Exactly solvable pieces for the mixed-spin (1, 3/2) Heisenberg model on a modulated square lattice, J = (1, 1/3)

Spins 1 (A and C sites) and 3/2 (B sites) sit on an infinite square lattice with a periodic pattern of couplings. Its 2D cell has four sites (A, B1, B2, C), and B1(0,−1) is B1 shifted by (0,−1) cells. Each cell's eight bonds form two symmetry classes:
class 1, J₁ = 1: A–B1, A–B1(0,−1), A–B2, A–B2(1,0) (making a connected net)
class 2, J₂ = 1/3: B1–C, B1–C(1,0), B2–C, B2–C(0,−1) (making a connected net)
H = Σ J Sᵢ·Sⱼ counts each bond once, with ħ = 1. Bound the ground-state energy per site, e.

Decimal bounds are rounded outwards (lower ones down, upper ones up). Gaps and percentages come from the printed numbers.

Let cₖ be the mean of ⟨S·S⟩ over class k. The classes have 1 and 1 bonds per site, so e = c₁ + (1/3)c₂. An operator inequality on a small piece, averaged over its symmetry copies, constrains c₁ and c₂ in any state. Minimizing e under such constraints gives a lower bound. A piece's sites are numbered as listed, and a sum of spins shares its letter with its quantum number.

Single bonds allow −5/2 ≤ c₁, c₂ ≤ 3/2 for spins 1 and 3/2, so e ≥ −10/3, with the optimum c = (−5/2, −5/2).

Stars.
(a) On the four-arm star {A, B1, B2, B1(0,−1), B2(1,0)}, K = S₂+S₃+S₄+S₅ and T = S₁+K give S₁·K = (1/2)T(T+1) − (1/2)K(K+1) − 1, with minimum −7 at (K, T) = (6, 5) (next −6 at (5, 4), then −5 at (4, 3)). Its four bonds of class 1 give 4c₁ ≥ −7, which the last optimum's −10 violates.
(b) The four-arm star {C, B1, B2, B1(−1,0), B2(0,1)} has the levels of (a). Its four bonds of class 2 give 4c₂ ≥ −7, which the last optimum's −10 violates.
By (a) and (b), e = (1/4)(4c₁) + (1/12)(4c₂) ≥ −7/4 − 7/12 = −7/3, now at c = (−7/4, −7/4).

Complete multipartite pieces.
(c) On the square {A, C, B1, B2} (opposite corners first), K = S₁+S₂, L = S₃+S₄ and T = K+L give K·L = (1/2)T(T+1) − (1/2)L(L+1) − (1/2)K(K+1), with minimum −8 at (K, L, T) = (2, 3, 1) (next −6 at (2, 2, 0) and (2, 3, 2)). Its bonds 1–3, 1–4 (class 1) and 2–3, 2–4 (class 2) give 2c₁ + 2c₂ ≥ −8, which the last optimum's −7 satisfies.
They gain nothing, as c = (−7/4, −7/4) still satisfies the one inequality kept for these pieces.

Trial states give upper bounds.
Put B1 and B2 down and A and C up in every cell. Then 4 of 4 and 4 of 4 bonds are antiparallel, so c = (−3/2, −3/2) and e ≤ −2.
On each antiparallel bond, with i up and j down, now apply exp(−2iθ SˣᵢSʸⱼ), and write s = sin θ, u = cos θ. These gates commute, and a partner of spin S shortens a site's mean spin by u^(2S). Summing 2S over a site's partners gives m = 12 (A, C) and 8 (B1, B2). With g = uᵐ⁻¹, a gated bond's ⟨S·S⟩ is multiplied by gᵢgⱼ + s(gᵢ + gⱼ):
  c₁ = −(3/2)u¹⁸ − (3/2)su⁷ − (3/2)su¹¹
  c₂ = −(3/2)u¹⁸ − (3/2)su⁷ − (3/2)su¹¹
At s = 0.1, c ≈ (−1.6570, −1.6570) and e ≤ −2.2093.

Each row keeps the pieces above it, except in the last column. Gaps run from the exact fractions above to the −2.2093 of the gated state, relative to its magnitude.
pieces added | inequalities kept for these pieces (the strongest for each left side) | e ≥ | gap | e ≥ from these and single bonds
single bonds | 4 | −3.3334 | 51% | −3.3334
stars | 5 | −2.3334 | 5.6% | −2.3334
complete multipartite pieces | 1 | −2.3334 | 5.6% | −3.0000
The last column also rests on:
  for complete multipartite pieces, e = (2/3)c₁ + (1/6)(2c₁ + 2c₂) ≥ −5/3 − 4/3 = −3
Of the inequalities kept in all rows together, three aren't printed above, as no bound in the table needs them.

So −2.3334 ≤ e ≤ −2.2093. The gated state leaves slack 0.3720 in (a) and 0.3720 in (b). Multiplied by 1/4 and 1/12, that is 75% and 25% of the gap of 0.1241. With e ≤ −2.2093, the inequalities above force −1.750 ≤ c₁ ≤ −1.625; −1.750 ≤ c₂ ≤ −1.377. Separable pairs have c₁ ≥ −3/2, so there are entangled bonds in class 1.